The anatomy of a DQG certificate for HAlS, (10e, 9o)

The model geometry is linear, with these bond lengths in Å: Al–S 2.00; Al–H 1.57. H is the Coulomb Hamiltonian of 10 electrons in the 9 natural orbitals of a ¹A₁ CASSCF/cc-pVDZ solution, with 10 inner orbitals (6 a₁, 2 b₁, 2 b₂) kept full. This finite model is defined by its integrals in double precision, and its lower bounds say nothing about the continuum.

Orbitals (C2v labels; main atomic weights):
1 (a₁): mainly s (σ); S 3s 76%, Al 3p 11%
2 (a₁): σ(Al–H); H 1s 45%, Al 3s 31%
3 (b₁), 4 (b₂): π(Al–S); S 3p 81%, Al 3p 18%
5 (a₁): σ(Al–S); S 3p 65%, Al 3p 12%
6 (a₁): σ*(Al–S, Al–H); Al 3s 48%, H 1s 23%
7 (b₁), 8 (b₂): π*(Al–S); Al 3p 55%, S 3p 17%, non-valence 28%
9 (a₁): σ*(Al–S, Al–H); Al 3p 36%, H 1s 19%, non-valence 33%

The determinant Φ with occupations |222220000⟩ lies at −640.0471 hartree. E is H's lowest singlet eigenvalue, in millihartree (mEh) from there, and −E will be called the correlation energy. Which spin and symmetry blocks of the D, Q and G conditions carry the lower bound, and which squares hold its slack?

Energy bounds are rounded outwards (lower ones down, upper ones up). The gaps and percentages that follow come from the printed numbers, except the channels' shares in Φ and Ψ, which are rounded to add up to 100%.

⟨H⟩ is linear in the one- and two-electron density matrices (the moments), so its minimum under conditions that every state obeys is a lower bound, here certified in interval arithmetic. The minimizing moments are called the optimum. With annihilators a, occupations n = a†a and their total N, ⟨B†B⟩ ≥ 0 for any linear combination B of monomials aa (D), a†a† (Q) or a†a (G). For aaa (T1) or a†aa (T2), the three-electron terms cancel in ⟨B†B + BB†⟩ ≥ 0. T2′ is ⟨B†B + CC†⟩ ≥ 0, where C is of type a†aa and B adds single annihilators to it. The moments are spin-invariant, and obey the sum rules ⟨X(N − 10)⟩ = ⟨XS_z⟩ = 0 for X = 1 or a†a. So the 10 electrons form 15 singlet and 30 triplet pairs, and the 8 holes 10 and 18. The singlet operators are P(p,q) = (a_p↑a_q↓ + a_q↑a_p↓)/√2, P(p,p) = a_p↑a_p↓ and C(p,q) = (a†_p↑a_q↑ + a†_p↓a_q↓)/√2, and the triplets are represented by R(p,q) = a_p↑a_q↑ and M(p,q) = a†_p↑a_q↓. Each condition thus splits into a singlet and a triplet channel, which are matrices with a row for each operator.

Full CI (1,436 ¹A₁ functions) gives a state Ψ with the leading weights |222220000⟩ 0.936, |221120110⟩ 0.0088, |220220200⟩ 0.0060, |222020020⟩ 0.0060, |221211100⟩ 0.0058, |222111010⟩ 0.0058 and occupations 1.997, 1.975, 1.967, 1.967, 1.961, 0.041, 0.038, 0.038, 0.016. Ψ proves E ≤ −79.604 and is numerically exact, so a lower bound's gap to that is its own slack. DQG gives E ≥ −89.38 in 0.2 s, a gap of 9.776 mEh, or 12% of the correlation energy.

The multipliers found write H − L = Σ w B†B, with L the bound and w ≥ 0 in mEh, up to the sum rules and the spin average. So in Φ the squares add up to −L = 89.38 mEh. These are the largest, with the leading terms of each normalized B (all such details are uncertified).
block | terms of B that annihilate Φ | its other terms | w | ⟨B†B⟩ in Φ | product
G singlet A₁ | 0.37 C(3,7) + 0.37 C(4,8) + 0.36 C(6,9) + … | 0.38 C(2,2) − 0.11 C(3,3) − 0.11 C(4,4) + 0.11 C(7,3) + 0.11 C(8,4) + … | 1054 | 0.034 | 35.8
G singlet A₁ | 0.55 C(5,9) − 0.39 C(6,9) − 0.33 C(2,6) + … | −0.32 C(2,2) + 0.16 C(1,1) + 0.08 C(7,3) + 0.08 C(8,4) + 0.06 C(3,3) + … | 488 | 0.022 | 10.7
Q singlet A₁ | 0.55 P†(1,1) + 0.53 P†(1,5) + 0.41 P†(5,5) + … | 0.06 P†(7,7) + 0.06 P†(8,8) − 0.04 P†(6,9) + 0.04 P†(6,6) + 0.03 P†(9,9) | 648 | 0.012 | 7.78
G triplet A₁ | 0.54 M(2,6) + 0.42 M(2,9) − 0.26 M(1,5) + … | −0.07 M(6,2) − 0.05 M(9,2) + 0.04 M(7,3) + 0.04 M(8,4) + 0.03 M(6,5) + … | 442 | 0.011 | 4.86
That is 66% of the sum.

In Ψ they add up to the gap, and the bound would be exact if every B annihilated Ψ. These are the largest there.
block | terms of B that annihilate Φ | its other terms | w | ⟨B†B⟩ in Ψ | product
G singlet A₁ | 0.37 C(3,7) + 0.37 C(4,8) + 0.36 C(6,9) + … | 0.38 C(2,2) − 0.11 C(3,3) − 0.11 C(4,4) + 0.11 C(7,3) + 0.11 C(8,4) + … | 1054 | 0.00066 | 0.696
G singlet A₁ | 0.55 C(5,9) − 0.39 C(6,9) − 0.33 C(2,6) + … | −0.32 C(2,2) + 0.16 C(1,1) + 0.08 C(7,3) + 0.08 C(8,4) + 0.06 C(3,3) + … | 488 | 0.0010 | 0.488
G triplet A₁ | 0.56 M(1,5) − 0.37 M(6,9) + 0.32 M(2,6) + … | −0.03 M(6,2) − 0.02 M(9,2) + 0.02 M(6,5) + … | 548 | 0.00067 | 0.367
G triplet A₁ | 0.54 M(2,6) + 0.42 M(2,9) − 0.26 M(1,5) + … | −0.07 M(6,2) − 0.05 M(9,2) + 0.04 M(7,3) + 0.04 M(8,4) + 0.03 M(6,5) + … | 442 | 0.00077 | 0.340
That is 19% of the sum.

Each channel's share of those two sums, over all its squares before rounding, and the bound without it:
channel | rows | in Φ | in Ψ | E ≥ without it | factor on the gap
D singlet | 45 | 9% | 6% | −92.20 | ×1.29
D triplet | 36 | < 1% | 1% | −89.41 | ×1.00
Q singlet | 45 | 14% | 15% | −101.2 | ×2.21
Q triplet | 36 | < 1% | 9% | −90.59 | ×1.12
G singlet | 81 | 62% | 44% | −409 | ×33.7
G triplet | 81 | 15% | 25% | −94.50 | ×1.52

Without the G singlet, the optimum violates G, for example on orbitals 3, 4 [π(Al–S)] and 7, 8 [π*(Al–S)]. Take B₁ = a†₈↓a₄↓, B₂ = a†₇↓a₃↓ and B₃ = a†₃↑a₇↑.
rounded mean of | Ψ | optimum
B₁†B₁ = n₄↓(1−n₈↓) = n₄↓ − n₄↓n₈↓ | 0.980 | 0.851
B₂†B₂ = n₃↓(1−n₇↓) = n₃↓ − n₃↓n₇↓ | 0.980 | 0.851
B₃†B₃ = (1−n₃↑)n₇↑ = n₇↑ − n₃↑n₇↑ | 0.015 | 0.114
B₁†B₂ = a†₄↓a₈↓a†₇↓a₃↓ = −a†₄↓a†₇↓a₈↓a₃↓ | 0.013 | 0.012
B₁†B₃ = a†₄↓a₈↓a†₃↑a₇↑ = a†₃↑a†₄↓a₈↓a₇↑ | −0.055 | −0.300
B₂†B₃ = a†₃↓a₇↓a†₃↑a₇↑ = a†₃↑a†₃↓a₇↓a₇↑ | −0.079 | −0.295
For B = B₁ + B₂ + 3B₃, the last column gives ⟨B†B⟩ = 0.851 + 0.851 + 9×0.114 + 2×0.012 − 6×0.300 − 6×0.295 = −0.818, against 1.317 in Ψ.

Without the Q singlet, the optimum violates Q, for example on orbitals 3, 4 [π(Al–S)]. Take B₁ = a†₃↑a†₃↓ and B₂ = a†₄↑a†₄↓.
rounded mean of | Ψ | optimum
B₁†B₁ = (1−n₃↑)(1−n₃↓) = 1 − n₃↑ − n₃↓ + n₃↑n₃↓ | 0.007 | 0.004
B₂†B₂ = (1−n₄↑)(1−n₄↓) = 1 − n₄↑ − n₄↓ + n₄↑n₄↓ | 0.007 | 0.004
B₁†B₂ = a₃↓a₃↑a†₄↑a†₄↓ = a†₄↑a†₄↓a₃↓a₃↑ | 0.002 | −0.010
In the last column the cross term's size exceeds the Cauchy–Schwarz limit √(0.004×0.004) = 0.004. For B = B₁ + B₂, ⟨B†B⟩ = 0.004 + 0.004 − 2×0.010 = −0.012, against 0.018 in Ψ.

Without the G triplet, the optimum violates G, for example on orbitals 2 [σ(Al–H)] and 5 [σ(Al–S)]. Take B₁ = a†₅↑a₂↓, B₂ = a†₂↑a₅↓ and B₃ = a†₂↑a₂↓.
rounded mean of | Ψ | optimum
B₁†B₁ = n₂↓(1−n₅↑) = n₂↓ − n₂↓n₅↑ | 0.0166 | 0.0108
B₂†B₂ = (1−n₂↑)n₅↓ = n₅↓ − n₂↑n₅↓ | 0.0096 | 0.0046
B₃†B₃ = (1−n₂↑)n₂↓ = n₂↓ − n₂↑n₂↓ | 0.0037 | 0.0021
B₁†B₂ = a†₂↓a₅↑a†₂↑a₅↓ = −a†₂↑a†₂↓a₅↓a₅↑ | −0.0046 | −0.0075
B₁†B₃ = −n₂↓a†₂↑a₅↑ | 0.0033 | 0.0033
B₂†B₃ = (1 − n₂↑)a†₅↓a₂↓ | 0.0033 | 0.0021
For B = B₁ + B₂ − B₃, the last column gives ⟨B†B⟩ = 0.0108 + 0.0046 + 0.0021 − 2×0.0075 − 2×0.0033 − 2×0.0021 = −0.0083, against 0.0075 in Ψ.

Without the D singlet, the optimum violates D, for example on orbitals 2 [σ(Al–H)], 5 [σ(Al–S)] and 9 [σ*(Al–S, Al–H)]. Take B₁ = a₂↓a₂↑, B₂ = a₅↓a₅↑ and B₃ = a₉↓a₉↑.
rounded mean of | Ψ | optimum
B₁†B₁ = n₂↑n₂↓ | 0.9837 | 0.9828
B₂†B₂ = n₅↑n₅↓ | 0.9694 | 0.9706
B₃†B₃ = n₉↑n₉↓ | 0.0022 | 0.0033
B₁†B₂ = a†₂↑a†₂↓a₅↓a₅↑ | 0.0046 | 0.0093
B₁†B₃ = a†₂↑a†₂↓a₉↓a₉↑ | −0.0325 | −0.0473
B₂†B₃ = a†₅↑a†₅↓a₉↓a₉↑ | −0.0267 | −0.0526
For B = B₁ + B₂ + 15B₃, the last column gives ⟨B†B⟩ = 0.9828 + 0.9706 + 225×0.0033 + 2×0.0093 − 30×0.0473 − 30×0.0526 = −0.2825, against 0.6813 in Ψ.

Without the Q triplet, the optimum violates Q, for example on orbitals 3, 4 [π(Al–S)] and 7, 8 [π*(Al–S)]. Take B₁ = a†₇↑a†₈↑ and B₂ = a†₃↑a†₄↑.
rounded mean of | Ψ | optimum
B₁†B₁ = (1−n₇↑)(1−n₈↑) = 1 − n₇↑ − n₈↑ + n₇↑n₈↑ | 0.9642 | 0.9634
B₂†B₂ = (1−n₃↑)(1−n₄↑) = 1 − n₃↑ − n₄↑ + n₃↑n₄↑ | 0.0018 | 0.0005
B₁†B₂ = a₈↑a₇↑a†₃↑a†₄↑ = a†₃↑a†₄↑a₈↑a₇↑ | −0.0374 | −0.0381
In the last column the cross term's size exceeds the Cauchy–Schwarz limit √(0.9634×0.0005) = 0.0219. For B = B₁ + 17B₂, ⟨B†B⟩ = 0.9634 + 289×0.0005 − 34×0.0381 = −0.1875, against 0.2128 in Ψ.

Dropping a single symmetry block of G gives these lower bounds, and factors on the gap.
symmetry | rows | singlet | triplet
A₁ | 33 | −406 (×33.4) | −93.98 (×1.47)
A₂ | 8 | −90.90 (×1.16) | −89.45 (×1.01)
B₁ | 20 | −91.88 (×1.26) | −89.71 (×1.03)
B₂ | 20 | −91.88 (×1.26) | −89.71 (×1.03)

Adding three-index channels to DQG, one at a time:
added | rows | E ≥ | gap closed | seconds
T1 doublet | 240 | −83.54 | 60% | 0.7
T1 quartet | 84 | −88.17 | 12% | 0.3
T2′ doublet | 738 | −79.933 | 97% | 2.8
T2′ quartet | 324 | −83.06 | 65% | 0.6
all four | 1386 | −79.933 | 97% | 3.7